A parabolic quantum dot with Rashba coupling in a magnetic field

An electron in the continuum plane has H = ½π² + 18r² + 1.5(σ_xπ_y − σ_yπ_x) − 0.1σ_z, with π = p + 1.75(−y, x) for a field B = 3.5, Pauli matrices σ and ħ = m = e = 1. Enclose E, the lowest level with J = L_z + σ_z/2 = −3/2.

Bounds, including intermediate ones, are rounded outwards (lower ones down, upper ones up). Relative gaps and percentages come from the printed numbers.

The Fock–Darwin frequencies are Ω = √(36 + 3.0625) = 6.25 and Ω ± B/2 = 8 and 4.5. With n₊ and n₋ circular quanta, L_z = n₊ − n₋ and the energy is 6.25 + 8n₊ + 4.5n₋ − 0.1σ_z. The coupling raises n₊ while turning ↑ to ↓, with the squared element (1.5·8)²(n₊ + 1)/6.25 = 23.04(n₊ + 1), and raises n₋ while turning ↓ to ↑, with 7.29(n₋ + 1). The sector is a chain with energies aᵢ and bonds bᵢ from i to i + 1:
i | n₊, n₋, spin | aᵢ | bᵢ²
0 | 0, 1, ↓ | 10.85 | 14.58
1 | 0, 2, ↑ | 15.15 | 23.04
2 | 1, 2, ↓ | 23.35 | 21.87
3 | 1, 3, ↑ | 27.65 | 46.08
4 | 2, 3, ↓ | 35.85 | 29.16
5 | 2, 4, ↑ | 40.15 | 69.12
6 | 3, 4, ↓ | 48.35 | 36.45
7 | 3, 5, ↑ | 52.65 | 92.16

Read as a gauge field, the coupling costs 2.25, and the diamagnetic inequality gives H ≥ 6 − 2.25 − 0.1 = 3.65. Completing a square on each mode instead leaves 6.25 − 0.1 − 2.88 for ↑ and 6.25 + 0.1 − 1.62 for ↓, so H ≥ 3.27.

Cutting the chain gives upper bounds. For lower bounds, Cauchy–Schwarz trades each bond b of the tail for shifts −w and −b²/w of its two sites. If the tail then stays above ε, there are at most as many levels below ε as negative pivots dᵢ = aᵢ − ε − bᵢ²/dᵢ₊₁.

Keep 3 sites, with w alternating between 1.3 and 1.9 from b₂ on. Site 3 becomes 27.65 − 1.9 − 21.87/1.3 ≥ 8.926, and site 4 becomes 35.85 − 1.3 − 46.08/1.9 ≥ 10.297. Every two sites these rise by 6.9 and 0.37. At ε = 8.131:
  d₂ = 15.219 − 1.3 ≈ 13.919
  d₁ = 7.019 − 23.04/13.919 ≈ 5.36371
  d₀ = 2.719 − 14.58/5.36371 ≈ 0.00073
With no negative pivots, E ≥ 8.131. The plain cut at ε = 8.177 has
  d₂ = 15.173
  d₁ = 6.973 − 23.04/15.173 ≈ 5.454513
  d₀ = 2.673 − 14.58/5.454513 ≈ −0.000016
With one negative pivot, E ≤ 8.177.

Keep 6 sites, with w alternating between 1.9 and 0.86 from b₅ on. Site 6 becomes 48.35 − 0.86 − 69.12/1.9 ≥ 11.1110526, and site 7 becomes 52.65 − 1.9 − 36.45/0.86 ≥ 8.3662790. Every two sites these rise by 0.37 and 4.0. At ε = 8.1341784:
  d₅ = 32.0158216 − 1.9 ≈ 30.1158216
  d₄ = 27.7158216 − 29.16/30.1158216 ≈ 26.74755979
  d₃ = 19.5158216 − 46.08/26.74755979 ≈ 17.793047621
  d₂ = 15.2158216 − 21.87/17.793047621 ≈ 13.986689837
  d₁ = 7.0158216 − 23.04/13.986689837 ≈ 5.368541202
  d₀ = 2.7158216 − 14.58/5.368541202 ≈ 0.000000029
With no negative pivots, E ≥ 8.1341784. The plain cut at ε = 8.1341881 has
  d₅ = 32.0158119
  d₄ = 27.7158119 − 29.16/32.015812 ≈ 26.80501195
  d₃ = 19.5158119 − 46.08/26.80501195 ≈ 17.79673041
  d₂ = 15.2158119 − 21.87/17.79673041 ≈ 13.986934488
  d₁ = 7.0158119 − 23.04/13.986934488 ≈ 5.3685603153
  d₀ = 2.7158119 − 14.58/5.3685603153 ≈ −0.0000000018
With one negative pivot, E ≤ 8.1341881.

In exact arithmetic, with gaps relative to the oscillator energy 6.25:
sites | first w | lower | upper | relative gap | seconds
1 | 2.8 | 8.0 | 10.9 | 0.46 | 0.03
2 | 1.9 | 8.04 | 8.62 | 0.093 | 0.04
3 | 1.3 | 8.131 | 8.177 | 0.0074 | 0.04
4 | 1.9 | 8.1337 | 8.1383 | 7.4e-4 | 0.04
5 | 0.97 | 8.13417 | 8.13434 | 2.7e-5 | 0.04
6 | 1.9 | 8.1341784 | 8.1341881 | 1.6e-6 | 0.04
8 | 1.9 | 8.1341791961 | 8.1341792050 | 1.4e-9 | 0.04

The eigenstate's weights on sites 0 to 5 are about 0.6370, 0.3222, 0.0380, 0.0026, 1.7e-4 and 5.4e-6 (uncertified). They give ⟨σ_z⟩ ≈ −0.350. Second-order perturbation theory from site 0 gives 10.85 − 14.58/4.3 ≈ 7.459, which is below the best lower bound by 11% of 6.25.

The lowest level at six values of J:
J | without the coupling | lower | upper
3/2 | 14.15 | 10.18681 | 10.18682
1/2 | 6.15 | 3.83336 | 3.83337
−1/2 | 6.35 | 4.64537 | 4.64538
−3/2 | 10.85 | 8.13417 | 8.13418
−5/2 | 15.35 | 11.83451 | 11.83452
−7/2 | 19.85 | 15.65073 | 15.65074
Of these, J = 1/2 is the lowest. Any other J has n₊ ≥ 2 or n₋ ≥ 4, so its quanta carry at least 16. Completing squares with a share 0.4 of that energy absorbs the coupling, and leaves at least 6.25 + 0.6·16 + min(−0.1 − 2.88/0.4, 0.1 − 1.62/0.4) ≥ 8.550, so J = 1/2 is the ground state.